How much do the electrons of the astatine atom repel?

The astatine atom has 85 electrons and a fixed nucleus, with H = Σᵢ(−½∇ᵢ² − 85/rᵢ) + W (continuum, nonrelativistic, atomic units), where W sums 1/rᵢⱼ over 3570 pairs. Bound ⟨W⟩ and ⟨Σ1/rᵢ⟩ in an exact ground state, of energy E.

Bounds are rounded outwards (lower ones down, upper ones up). The gap and percentages come from the printed numbers.

The Hartree–Fock determinant [Xe] 4f¹⁴ 5d¹⁰ 6s² 6p⁵ ²P° gives E ≤ −21266. So for any number t, a lower bound L on H + tW gives, in the ground state, t⟨W⟩ ≥ L − E ≥ L + 21266. Smearing the 85 electrons to Gaussians of width s lowers their repulsion, and their difference from a screening charge (charges q shaped like exp(−r²/a²)) has a positive Coulomb energy. Dropping that square gives Onsager's inequality W ≥ Σᵢu(rᵢ) − D, with u(r) = maxₛ[Σq erf(r/√(a² + s²))/r − 1/(√(2π)s)] and D = ΣΣqq′/√(π(a² + a′²)). That leaves independent electrons, whose lowest levels we add up. At t = 0, (q, a) = (4, 0.026), (16, 0.096), (37.5, 0.31), (25.6, 0.99) gives D ≤ 8365.09 (the unrounded sum of self-energies near 246, 1064, 1810, 264 and cross terms near 726, 544, 117, 2086, 465, 1044). At a few radii, with one term for each Gaussian and the smeared electron's self-energy last, adding the terms as rounded:

r | best s | u(r) | screened charge 85 − ru
0.01 | 0.013 | 149 + 186 + 136 + 29 − 31 = 469 | 80.3
0.03 | 0.017 | 110 + 179 + 136 + 29 − 23 = 431 | 72.1
0.1 | 0.037 | 39.9 + 132.9 + 131.0 + 29.1 − 10.8 = 322.1 | 52.8
0.3 | 0.087 | 13.3 + 53.3 + 101.5 + 28.2 − 4.6 = 191.7 | 27.5
1 | 0.31 | 4.00 + 16.00 + 37.45 + 21.18 − 1.29 = 77.34 | 7.7
3 | 1.2 | 1.33 + 5.33 + 12.49 + 8.48 − 0.33 = 27.30 | 3.1

Lower bounds on the filled levels of −½∇² − 85/r + u are 1s² −3157.27, 2s² −541.30, 2p⁶ −523.62, 3s² −133.33, 3p⁶ −124.48, 3d¹⁰ −107.54, 4s² −31.79, 4p⁶ −27.77, 4d¹⁰ −20.22, 4f¹⁴ −9.90, 5s² −6.42, 5p⁶ −4.95, 5d¹⁰ −2.44, 6s² −1.17, 6p⁵ −0.86, so E ≥ −13272.38 − 8365.09 ≥ −21638. That gap, 372 or 1.7% of the upper bound's size, gets divided by t, so t can't be small, while a large t distorts the atom.

The ground state's kinetic energy is |E| (virial theorem), so rescaling it gives the sharper 2|E| − t⟨W⟩ ≤ 2√(|E||L|). As |E| − √(|E||L|) grows with |E| here, 21266 may stand for |E|. The table shows both versions.

t | L | ⟨W⟩, plain | ⟨W⟩, rescaled
−1 | −32513 | ≤ 11247 | ≤ 10058
−0.7 | −28681 | ≤ 10593 | ≤ 9803
−0.5 | −26384 | ≤ 10236 | ≤ 9685
−0.3 | −24304 | ≤ 10127 | ≤ 9789
−0.2 | −23350 | ≤ 10420 | ≤ 10177
−0.15 | −22895 | ≤ 10860 | ≤ 10660
−0.07 | −22204 | ≤ 13400 | ≤ 13256
0.07 | −21107 | ≥ 2271 | ≥ 2275
0.15 | −20552 | ≥ 4760 | ≥ 4800
0.2 | −20232 | ≥ 5170 | ≥ 5234
0.3 | −19647 | ≥ 5396 | ≥ 5503
0.5 | −18661 | ≥ 5210 | ≥ 5380
0.7 | −17866 | ≥ 4857 | ≥ 5068

At t = −0.5, with u and D multiplied by 0.5, (q, a) = (2.6, 0.02), (10.5, 0.067), (30.8, 0.18), (41, 0.44) gives 0.5D ≤ 5809.65 (the unrounded sum of self-energies near 67.4, 328, 1051, 762 and cross terms near 220, 249, 137, 950, 546, 1499) and, per electron, the lower bounds 1s² −3343.33, 2s² −685.61, 2p⁶ −675.68, 3s² −237.55, 3p⁶ −231.96, 3d¹⁰ −221.25, 4s² −106.28, 4p⁶ −103.22, 4d¹⁰ −97.39, 4f¹⁴ −89.21, 5s² −57.87, 5p⁶ −56.24, 5d¹⁰ −53.17, 5f⁷ −49.01, so H + tW ≥ −20573.99 − 5809.65 ≥ −26384. Hence ⟨W⟩ ≤ 2(21266 − √(21266 × 26384))/(−0.5) ≤ 9685.

At t = 0.3, with u and D multiplied by 1.3, (q, a) = (4.1, 0.027), (16.2, 0.1), (31.2, 0.35), (15, 1.1) gives 1.3D ≤ 7743.94 (the unrounded sum of self-energies near 323, 1361, 1442, 106 and cross terms near 941, 535, 82.0, 2037, 323, 595) and, per electron, the lower bounds 1s² −3091.18, 2s² −497.57, 2p⁶ −475.84, 3s² −110.48, 3p⁶ −100.34, 3d¹⁰ −80.92, 4s² −20.47, 4p⁶ −16.39, 4d¹⁰ −8.97, 5s² −1.83, 5p⁶ −0.75, 31 at the edge of the continuum −0.01, so H + tW ≥ −11902.19 − 7743.94 ≥ −19647. Hence ⟨W⟩ ≥ 2(21266 − √(21266 × 19647))/0.3 ≥ 5503.

So 5503 ≤ ⟨W⟩ ≤ 9685, around the determinant's 8034. The width is 52% of that value and 11 times the energy gap, and rescaling removed 12% of the plain interval. The virial theorem also gives 85⟨Σ1/rᵢ⟩ = ⟨W⟩ + 2|E|, so ⟨Σ1/rᵢ⟩ is between (5503 + 42532)/85 ≥ 565 and (9685 + 43276)/85 ≤ 624. The determinant has 2 × 84.5 + 2 × 20.0 + 6 × 20.0 + 2 × 7.8 + 6 × 7.8 + 10 × 7.7 + 2 × 3.5 + 6 × 3.4 + 10 × 3.2 + 14 × 2.9 + 2 × 1.5 + 6 × 1.4 + 10 × 1.2 + 2 × 0.6 + 5 × 0.5 ≈ 596, subshell by subshell. The ratio of repulsion to nuclear attraction, ⟨W⟩/(⟨W⟩ + 2|E|), lies between 0.112 and 0.186, where Thomas–Fermi theory has 1/7.